An exciton in a polarizable monolayer in a magnetic field

The Rytova–Keldysh attraction with screening length r₀ = 10 is v = ∫₀^∞ e^(−t) dt/√(r² + 100t²). In excitonic units the relative motion in the continuum plane has H = −½∇² + V, with V = −v + 0.0002r² for equal masses and zero pseudomomentum in a field B = 0.04. Enclose E, the second level with angular momentum m = 0.

Bounds are rounded outwards (lower ones down, upper ones up), and coefficients so as to lower each tangent and raise the parabola. Gaps and percentages come from the printed numbers.

Near 0, v ≈ 0.1 ln(11.23/r) + 0.01r, and far out v ≈ 1/r − 100/r³. Since V ≥ −1/r, the Coulomb level with one node, n = 3/2, gives E ≥ −1²/(2·1.5²) = −2/9. V is convex in 1/r, so it lies above its tangent at r = 5.2, −0.0307 − 0.4144/r. Hence E ≥ −0.0307 − 0.4144²/(2·1.5²) ≥ −0.0689. V is concave in r², so it lies below the parabola −0.1024 + 0.0004695r² that touches at r = 10. Its frequency is ω = √0.000939, so E ≤ −0.1024 + 3ω ≤ −0.0104.

Some values, each from the unrounded v:
r | r·v | V | tangent | parabola
0.3 | 0.110 | −0.365 | −1.41 | −0.102
0.9 | 0.235 | −0.261 | −0.491 | −0.102
2 | 0.379 | −0.189 | −0.238 | −0.101
4 | 0.538 | −0.131 | −0.134 | −0.0949
6 | 0.637 | −0.0989 | −0.0998 | −0.0855
9 | 0.731 | −0.0651 | −0.0767 | −0.0644
10 | 0.755 | −0.0555 | −0.0721 | −0.0555
20 | 0.881 | 0.0359 | −0.0514 | 0.0854
40 | 0.955 | 0.296 | −0.0411 | 0.649

Temple's E ≥ ⟨H⟩ − variance/(ρ − ⟨H⟩) needs a floor ρ under all but two levels of m = 0. The tangent at r = 8.6, with n = 5/2, gives 0.01805 − 0.7494²/(2·2.5²) ≥ −0.02688. Counting nodes in a staircase below V gives ρ = 0.0209.

Lehmann's and Ritz's bounds from (1 + αr)exp(−αr), with a geometric sequence of α chosen afresh in each row. The moments (uncertified) are Ritz's, and the variance is that of the mixture with the highest Temple bound. Gaps are relative to the last ⟨v⟩.
functions | first α | ratio | ⟨r⟩ | ⟨v⟩ | variance | lower | upper | gap/⟨v⟩ | seconds, given the α
2 | 0.33 | 1.2 | 8.95 | 0.0995 | 3.0e-4 | −0.0371 | −0.0313 | 0.059 | 0.2
3 | 0.24 | 1.2 | 8.79 | 0.0993 | 1.6e-4 | −0.0346 | −0.0324 | 0.022 | 0.05
4 | 0.4 | 1.3 | 8.69 | 0.0983 | 3.4e-5 | −0.03356 | −0.03300 | 0.0057 | 0.06
6 | 0.5 | 1.2 | 8.64 | 0.0984 | 1.4e-5 | −0.03327 | −0.03314 | 0.0013 | 0.08
9 | 0.4 | 1.2 | 8.66 | 0.0982 | 9.4e-7 | −0.033184 | −0.033166 | 1.8e-4 | 0.1
13 | 0.4 | 1.2 | 8.66 | 0.0982 | 5.0e-7 | −0.0331713 | −0.0331670 | 4.4e-5 | 0.2
18 | 0.4 | 1.2 | 8.66 | 0.0982 | 9.5e-8 | −0.0331683 | −0.0331671 | 1.2e-5 | 0.2

So −0.0331683 ≤ E ≤ −0.0331671. Half of the variance comes from r < 3.5 with two functions, and from r < 16 with 18. Relative to ⟨v⟩, the earlier lower bounds fall short of the best upper one by 193% (Coulomb) and 36% (tangent).

Some low levels:
m, level | tangent | parabola | lower | upper
0, 1 | −0.1602 | −0.1012 | −0.129629 | −0.129626
1, 1 | −0.0689 | −0.0454 | −0.057201 | −0.057197
0, 2 | −0.0689 | −0.0104 | −0.033169 | −0.033167
2, 1 | −0.02688 | −0.0104 | −0.017137 | −0.017136
1, 2 | −0.02688 | 0.0184 | 0.002192 | 0.002194
0, 3 | −0.02688 | 0.0444 | 0.022525 | 0.022564
So 2p lies at least 0.024 below 2s.